33 electrons in a three-dimensional parabolic dot

N = 33 electrons have H = Σ½(pᵢ² + rᵢ²) + ΣV(rᵢⱼ) on ℝ³, in oscillator units, with V = 0.25/r for each of 528 pair distances r. This is Hooke's atom with ω = 16 in atomic units. E is the ground-state energy.

Bounds are rounded outwards (lower ones down, upper ones up), and the constants in the Onsager bound in the safe direction. Gaps come from the printed numbers.

Filling shells gives 2 × 1.5 + 6 × 2.5 + 12 × 3.5 + 13 × 4.5 = 118.5 for V = 0, of which 117 is internal. Keeping fractions x of the internal kinetic energy and y of the trap leaves 117√(xy).

Tangent: convexity in r² gives 1/r ≥ 3/(2 × 2.95) − r²/(2 × 2.95³). Over 528 pairs that uses 33 × 0.25/2.95³ = 0.32136 of the trap, so E ≥ 1.5 + 117√0.67864 + 198/2.95, at least 165.00.

Pairs: give them 0.05 of the kinetic energy and 0.36 of the trap, as 0.1p²/33 + 0.36r²/66 + 0.25/r each. Its levels are certified to be at least 0.1391 if even and 0.1399 if odd, and the Young diagram [2¹⁶,1] allows the most even pairs, (528 − 240)/2 = 144. So E ≥ 1.5 + 117√(0.95 × 0.64) + 144 × 0.1391 + 384 × 0.1399 ≥ 166.48. Giving them everything, as Hall and Post do, yields 139.82.

Onsager: centre a countercharge 33 on the centre of mass, ρ = 0, filling a ball of radius 2.85. Its potential is at least 49.5(1 − ρ²/24.3675)/2.85, and its self-energy is 653.4/2.85. Spreading each electron in a ball of radius 2.85/∛33 costs at most 0.9∛33/2.85. As field energy is positive, ΣV + 0.35639 × ½Σρᵢ² ≥ 0.25 × (343.894 − 33.426) up to rounding, so E ≥ 1.5 + 117√0.64361 + 77.617, at least 172.98.

From above, average the C(20, 13) determinants of least quanta at internal frequency Ω. By relative quanta q, with 1/r in units of √(Ω/2π):
q | pairs | ⟨1/r⟩ | product
0 | 25383/608 | 2 | 83.497
1 | 115677/608 | 4/3 | 253.678
2 | 19953/304 | 7/6 | 76.574
3 | 46635/304 | 1 | 153.405
4 | 19215/608 | 11/12 | 28.970
5 | 25389/608 | 5/6 | 34.799
6 | 273/76 | 25/32 | 2.806
The sum is 633.729, so the energy is 1.5 + 58.5(Ω + 1/Ω) + 63.205√Ω, and Ω = 0.79 gives E ≤ 177.95.

Relative to the shift 177.95 − 118.5, the gaps are 22% for the tangent, 19% for pairs and 8.4% for Onsager, so 172.98 ≤ E ≤ 177.95.

For other N:
N | free | tangent point | tangent bound | radius | Onsager | Ω | upper
16 | 46 | 2.6 | 57.91 | 2.5 | 59.29 | 0.85 | 61.22
32 | 114 | 2.95 | 157.89 | 2.85 | 165.32 | 0.79 | 170.11
34 | 123 | 3 | 172.19 | 2.85 | 180.72 | 0.79 | 185.88
66 | 293 | 3.4 | 460.11 | 3.3 | 494.69 | 0.72 | 506.61